A lower bound worked in full for triplet thioformaldehyde (H₂CS), (4e, 4o)

The model geometry, chosen for the triplet, is Cs, with these bond lengths in Å: C–S 1.69; each C–H 1.10. Angles: H1–C–H2 119°, H1–C–S 119°. H is the Coulomb Hamiltonian of 4 electrons in the 4 natural orbitals of a ³A″ CASSCF/cc-pVDZ solution, with 10 inner orbitals (8 a′, 2 a″) kept full.

Orbitals (Cs labels; main atomic weights):
1 (a′): σ(C–S); S 3p 52%, C 2p 33%
2 (a″): S 3p
3 (a′): π*(C–S); C 2p 84%, S 3p 13%
4 (a′): σ*(C–S); S 3p 40%, C 2p 29%

With E_pq = Σ_σ a†_pσ a_qσ, and leaving out the constant energy of the nuclei and inner orbitals, H = Σ h_pq E_pq + ½ Σ (pq|rs)(E_pq E_rs − δ_qr E_ps). The integrals below, rounded to whole millihartrees (mEh), define this finite model, whose lower bounds say nothing about the continuum. Those not related to them by permutation symmetry are zero.
h₁₁ = −2039, h₂₂ = −1492, h₃₃ = −1429, h₄₄ = −1286, h₁₃ = −5, h₁₄ = 103, h₃₄ = 8
(11|11) = 586, (22|22) = 465, (33|33) = 483, (44|44) = 595, (11|22) = 394, (11|33) = 417, (11|44) = 569, (22|33) = 285, (22|44) = 398, (33|44) = 440
(12|12) = 16, (13|13) = 24, (14|14) = 143, (23|23) = 5, (24|24) = 21, (34|34) = 24
(11|13) = −2, (11|14) = −67, (11|34) = −3, (12|23) = −1, (12|24) = 14, (13|14) = −4, (13|22) = −4, (13|33) = 10, (13|34) = −19, (13|44) = −3, (14|22) = 60, (14|33) = −101, (14|34) = −6, (14|44) = −86, (22|34) = −6, (23|24) = −1, (33|34) = −1

Enclose its lowest triplet energy E by a trial state and a certificate short enough to check.

Energy bounds are rounded outwards (lower ones down, upper ones up), and floors on eigenvalues and the certificate's constant are rounded down. Gaps come from the printed energies.

The determinant Φ with occupations |2110⟩ and parallel open spins has E₀ = 2h₁₁ + h₂₂ + h₃₃ + (11|11) + 2(11|22) + 2(11|33) + (22|33) − (12|12) − (13|13) − (23|23) = −4551. These orthogonal functions have its spin:
E₄₁²Φ/2, with coupling to Φ (14|14) = 143, lies −2h₁₁ + 2h₄₄ − (11|11) + (44|44) − 2(11|22) − 2(11|33) + 2(22|44) + 2(33|44) + (12|12) + (13|13) − (24|24) − (34|34) = 1564 above it
E₄₃E₃₁Φ, with squared norm 2 and coupling to Φ h₁₄ + (11|14) + (13|34) + (14|22) + (14|33) = −24
On Φ and these, H − E₀ has the lower triangle [0; 143, 1564; −24, 0, 1439]. The coefficients 1, −0.09, 0.02 give E ≤ −4551 − 13.456/1.0089 ≤ −4564.33. Full CI, which is numerically exact, gives E ≤ −4565.061, so the correlation energy E₀ − E is 14.061 mEh.

On 4 electrons, H is a sum over pairs of K = (h + h′)/3 + v, where h and h′ act on the pair's two electrons and v is their repulsion. A triplet has on average 2 singlet and 4 triplet pairs. Each costs at least K's lowest eigenvalue for its spin (the D condition). The normalized pair 11 has 2×(−2039)/3 + 586 = −773.3, and 12 has (−2039 − 1492)/3 + 394 ± 16. Here are K's blocks, as rounded lower triangles, each with a floor on its eigenvalues that was proved by exact elimination.
Singlet 11, 13, 14, 22, 33, 34, 44: [−773.3; −5.2, −715.0; −46.2, −4.3, −396.3; 16.0, −1.4, 19.8, −529.7; 24.0, 11.8, −26.9, 5.0, −469.7; −5.7, −85.7, −10.7, −1.4, 2.4, −441.0; 143.0, −8.5, −73.1, 21.0, 24.0, 3.8, −262.3] ≥ −814.1
Singlet 12, 23, 24: [−767.0; −6.7, −683.7; 108.3, −4.3, −507.0] ≥ −806.5
Triplet 12, 23, 24: [−799.0; 4.7, −693.7; −80.3, −2.3, −549.0] ≥ −822.8
Triplet 13, 14, 34: [−763.0; 3.7, −682.3; 47.7, 1.3, −489.0] ≥ −771.2
So E ≥ −2×814.1 − 4×822.8 = −4919.4, a gap of 2520% of the correlation energy.

Holes give the Q condition. The full shell has the Fock elements F₁₁ = −2039 + 586 + 2×394 − 16 + 2×417 − 24 + 2×569 − 143 = 1124, F₂₂ = −1492 + 465 + 2×394 − 16 + 2×285 − 5 + 2×398 − 21 = 1085, F₃₃ = −1429 + 483 + 2×417 − 24 + 2×285 − 5 + 2×440 − 24 = 1285, F₄₄ = −1286 + 595 + 2×569 − 143 + 2×398 − 21 + 2×440 − 24 = 1935, F₁₃ = −4, F₁₄ = −127 and F₃₄ = −6, and the energy tr(h + F) = −817. Its 4 holes have −F for h and the same repulsion, and form 2 singlet and 4 triplet pairs.
Singlet 11, 13, 14, 22, 33, 34, 44: [−163.3; −0.9, −362.0; −34.9, −5.0, −307.7; 16.0, −1.4, 19.8, −258.3; 24.0, 16.0, −26.9, 5.0, −373.7; −5.7, −77.7, −7.7, −1.4, 1.4, −609.3; 143.0, −8.5, −61.8, 21.0, 24.0, 2.8, −695.0] ≥ −738.8
Singlet 12, 23, 24: [−326.3; −3.7, −500.0; 116.3, −5.0, −587.7] ≥ −632.1
Triplet 12, 23, 24: [−358.3; 1.7, −510.0; −88.3, −3.0, −629.7] ≥ −656.0
Triplet 13, 14, 34: [−410.0; 3.0, −593.7; 39.7, 4.3, −657.3] ≥ −663.8
So E ≥ −817 − 2×738.8 − 4×663.8 = −4949.8, a gap of 2736%.

Subtracting squares first does better. Let γ_pq = ⟨E_pq⟩ and Γ_pq,rs = Σ_στ ⟨a†_pσ a†_qτ a_sτ a_rσ⟩ = Γ_qp,sr = Γ_rs,pq in a real state, so that ⟨H⟩ = Σ h_pq γ_pq + ½ Σ (pr|qs) Γ_pq,rs. ‖B‖² is ⟨B†B⟩ summed over any spin components, P†_pq = a†_p↑a†_q↓ + a†_q↑a†_p↓ (one term if p = q), T†_pq creates a normalized triplet pair, and σ_pq = a†_p σ a_q with Pauli's matrices.
s₁ = ‖E₁₄ − 0.29E₃₃ + 0.28E₂₂ + 0.1E₄₁‖² = 0.01γ₁₁ + 0.0784γ₂₂ + 0.0841γ₃₃ + γ₄₄ + 1.01Γ₁₄,₄₁ + 0.0784Γ₂₂,₂₂ − 0.1624Γ₂₃,₂₃ + 0.0841Γ₃₃,₃₃ + 0.2Γ₁₁,₄₄ + 0.616Γ₁₂,₄₂ − 0.638Γ₁₃,₄₃
s₂ = ‖T†₁₄‖² = 3 − 1.5γ₁₁ − 1.5γ₄₄ + 0.5Γ₁₄,₁₄ − 0.5Γ₁₄,₄₁
s₃ = ‖P†₂₂ + 0.09P†₁₁‖² = 1.0081 − 0.0081γ₁₁ − γ₂₂ + 0.00405Γ₁₁,₁₁ + 0.5Γ₂₂,₂₂ + 0.09Γ₁₁,₂₂
s₄ = ‖P†₁₁ − 0.75P†₁₄ + 0.1P†₄₄ − 0.04P†₃₄‖² = 2.1382 − 1.5625γ₁₁ − 0.0016γ₃₃ − 0.5741γ₄₄ − 0.06γ₁₃ + 1.65γ₁₄ + 0.008γ₃₄ + 0.5Γ₁₁,₁₁ + 0.5625Γ₁₄,₁₄ + 0.5625Γ₁₄,₄₁ + 0.0016Γ₃₄,₃₄ + 0.0016Γ₃₄,₄₃ + 0.005Γ₄₄,₄₄ − 1.5Γ₁₁,₁₄ − 0.08Γ₁₁,₃₄ + 0.1Γ₁₁,₄₄ + 0.06Γ₁₄,₃₄ + 0.06Γ₁₄,₄₃ − 0.15Γ₁₄,₄₄ − 0.008Γ₃₄,₄₄
s₅ = ‖E₁₃ + 0.36E₃₃ − 0.34E₂₂‖² = 0.1156γ₂₂ + 1.1296γ₃₃ + Γ₁₃,₃₁ + 0.1156Γ₂₂,₂₂ − 0.2448Γ₂₃,₂₃ + 0.1296Γ₃₃,₃₃ − 0.68Γ₁₂,₃₂ + 0.72Γ₁₃,₃₃
s₆ = ‖P†₁₂ − 0.05P†₂₃‖² = 2.005 − γ₁₁ − 1.0025γ₂₂ − 0.0025γ₃₃ + 0.1γ₁₃ + Γ₁₂,₁₂ + Γ₁₂,₂₁ + 0.0025Γ₂₃,₂₃ + 0.0025Γ₂₃,₃₂ − 0.1Γ₁₂,₂₃ − 0.1Γ₁₂,₃₂
s₇ = ‖P†₁₁ + 0.36P†₃₃ + 0.1P†₄₄‖² = 1.1396 − γ₁₁ − 0.1296γ₃₃ − 0.01γ₄₄ + 0.5Γ₁₁,₁₁ + 0.0648Γ₃₃,₃₃ + 0.005Γ₄₄,₄₄ + 0.36Γ₁₁,₃₃ + 0.1Γ₁₁,₄₄ + 0.036Γ₃₃,₄₄
s₈ = ‖σ₁₄ − 0.1σ₄₁ + 0.07σ₃₃ − 0.06σ₂₂‖² = 0.03γ₁₁ + 0.0108γ₂₂ + 0.0147γ₃₃ + 3γ₄₄ − 2.02Γ₁₄,₁₄ − 1.01Γ₁₄,₄₁ − 0.0108Γ₂₂,₂₂ + 0.0084Γ₂₃,₂₃ + 0.0168Γ₂₃,₃₂ − 0.0147Γ₃₃,₃₃ + 0.6Γ₁₁,₄₄ + 0.216Γ₁₂,₂₄ + 0.108Γ₁₂,₄₂ − 0.252Γ₁₃,₃₄ − 0.126Γ₁₃,₄₃
s₉ = ‖P†₁₃ − 0.87P†₁₁‖² = 2.7569 − 1.7569γ₁₁ − γ₃₃ + 1.74γ₁₃ + 0.37845Γ₁₁,₁₁ + Γ₁₃,₁₃ + Γ₁₃,₃₁ − 1.74Γ₁₁,₁₃
s₁₀ = ‖E₁₄ − 0.87E₁₃ + 0.12E₄₁‖² = 0.0144γ₁₁ + 0.7569γ₃₃ + γ₄₄ − 1.74γ₃₄ + 0.7569Γ₁₃,₃₁ + 1.0144Γ₁₄,₄₁ − 0.2088Γ₁₁,₃₄ + 0.24Γ₁₁,₄₄ − 1.74Γ₁₃,₄₁

In ⟨H⟩ − 227s₁ − 152.8s₂ − 144.5s₃ − 62s₄ − 17s₅ − 21.6s₆ − 56s₇ − 121s₈ − 5s₉ − 9s₁₀, these coefficients change:
constant: −3×152.8 − 1.0081×144.5 − 2.1382×62 − 2.005×21.6 − 1.1396×56 − 2.7569×5 ≥ −857.55
γ₁₁: −2039 − 0.01×227 + 1.5×152.8 + 0.0081×144.5 + 1.5625×62 + 21.6 + 56 − 0.03×121 + 1.7569×5 − 0.0144×9 ≈ −1631.4
γ₂₂: −1492 − 0.0784×227 + 144.5 − 0.1156×17 + 1.0025×21.6 − 0.0108×121 ≈ −1346.91
γ₃₃: −1429 − 0.0841×227 + 0.0016×62 − 1.1296×17 + 0.0025×21.6 + 0.1296×56 − 0.0147×121 + 5 − 0.7569×9 ≈ −1463.47
γ₄₄: −1286 − 227 + 1.5×152.8 + 0.5741×62 + 0.01×56 − 3×121 − 9 ≈ −1619.65
γ₁₃: −10 + 0.06×62 − 0.1×21.6 − 1.74×5 = −17.14
γ₁₄: 206 − 1.65×62 = 103.7
γ₃₄: 16 − 0.008×62 + 1.74×9 ≈ 31.16
Γ₁₁,₁₁: 293 − 0.00405×144.5 − 0.5×62 − 0.5×56 − 0.37845×5 ≈ 231.52
Γ₁₂,₁₂: 394 − 21.6 = 372.4
Γ₁₂,₂₁: 16 − 21.6 = −5.6
Γ₁₃,₁₃: 417 − 5 = 412
Γ₁₃,₃₁: 24 − 17 − 5 − 0.7569×9 ≈ −4.81
Γ₁₄,₁₄: 569 − 0.5×152.8 − 0.5625×62 + 2.02×121 ≈ 702.15
Γ₁₄,₄₁: 143 − 1.01×227 + 0.5×152.8 − 0.5625×62 + 1.01×121 − 1.0144×9 ≈ 68.34
Γ₂₂,₂₂: 232.5 − 0.0784×227 − 0.5×144.5 − 0.1156×17 + 0.0108×121 ≈ 141.79
Γ₂₃,₂₃: 285 + 0.1624×227 + 0.2448×17 − 0.0025×21.6 − 0.0084×121 ≈ 324.96
Γ₂₃,₃₂: 5 − 0.0025×21.6 − 0.0168×121 ≈ 2.91
Γ₃₃,₃₃: 241.5 − 0.0841×227 − 0.1296×17 − 0.0648×56 + 0.0147×121 ≈ 218.36
Γ₃₄,₃₄: 440 − 0.0016×62 ≈ 439.9
Γ₃₄,₄₃: 24 − 0.0016×62 ≈ 23.9
Γ₄₄,₄₄: 297.5 − 0.005×62 − 0.005×56 = 296.91
Γ₁₁,₁₃: −4 + 1.74×5 = 4.7
Γ₁₁,₁₄: −134 + 1.5×62 = −41
Γ₁₁,₂₂: 16 − 0.09×144.5 ≈ 3
Γ₁₁,₃₃: 24 − 0.36×56 = 3.84
Γ₁₁,₃₄: −8 + 0.08×62 + 0.2088×9 ≈ −1.16
Γ₁₁,₄₄: 143 − 0.2×227 − 0.1×62 − 0.1×56 − 0.6×121 − 0.24×9 = 11.04
Γ₁₂,₂₃: −2 + 0.1×21.6 = 0.16
Γ₁₂,₂₄: 28 − 0.216×121 ≈ 1.86
Γ₁₂,₃₂: −8 + 0.68×17 + 0.1×21.6 = 5.72
Γ₁₂,₄₂: 120 − 0.616×227 − 0.108×121 = −32.9
Γ₁₃,₃₃: 20 − 0.72×17 = 7.76
Γ₁₃,₃₄: −38 + 0.252×121 ≈ −7.51
Γ₁₃,₄₁: −8 + 1.74×9 = 7.66
Γ₁₃,₄₃: −202 + 0.638×227 + 0.126×121 ≈ −41.93
Γ₁₄,₃₄: −6 − 0.06×62 = −9.72
Γ₁₄,₄₃: −12 − 0.06×62 = −15.72
Γ₁₄,₄₄: −172 + 0.15×62 = −162.7
Γ₃₃,₄₄: 24 − 0.036×56 ≈ 21.98
Γ₃₄,₄₄: 0.008×62 ≈ 0.5
Sharing each, unrounded, among its equal moments gives new integrals, and a new K.
Singlet 11, 13, 14, 22, 33, 34, 44: [−624.55; −0.72, −624.44; −4.55, 6.02, −313.20; 3.00, −1.41, 19.80, −614.35; 3.84, 1.45, −26.87, 5.00, −538.94; −0.82, −7.43, −15.58, −1.41, 5.93, −563.90; 11.04, −8.49, −90.60, 21.00, 21.98, 7.70, −485.94] ≥ −626.05
Singlet 12, 23, 24: [−625.97; 0.08, −608.93; 1.77, −1.81, −569.85] ≥ −626.03
Triplet 12, 23, 24: [−614.77; 0.08, −614.75; 0.10, 0.19, −611.85] ≥ −614.85
Triplet 13, 14, 34: [−614.81; −1.64, −449.87; −0.07, 0.14, −611.71] ≥ −614.84
So E ≥ −857.55 − 2×626.05 − 4×614.85 = −4569.05, a gap of 28%, and with the short trial state −4569.05 ≤ E ≤ −4564.33.

What each square buys, with the weights optimized afresh each time:
square | E ≥ with those up to it | E ≥ with all but it
s₁ | −4845 | −4670.7
s₂ | −4787 | −4608.6
s₃ | −4686.0 | −4663.7
s₄ | −4623.0 | −4598.1
s₅ | −4613.9 | −4587.8
s₆ | −4603.9 | −4597.1
s₇ | −4590.3 | −4590.3
s₈ | −4579.4 | −4582.2
s₉ | −4571.3 | −4575.3
s₁₀ | −4568.4 | −4571.3

A semidefinite program over all squares of aa, a†a† and a†a (DQG) certifies −4566.634 (a gap of 11%, in 0.03 s). Adding T1 and T2′, the sums of two squares of cubic operators whose three-electron terms cancel, gives −4565.062 (exact but for rounding).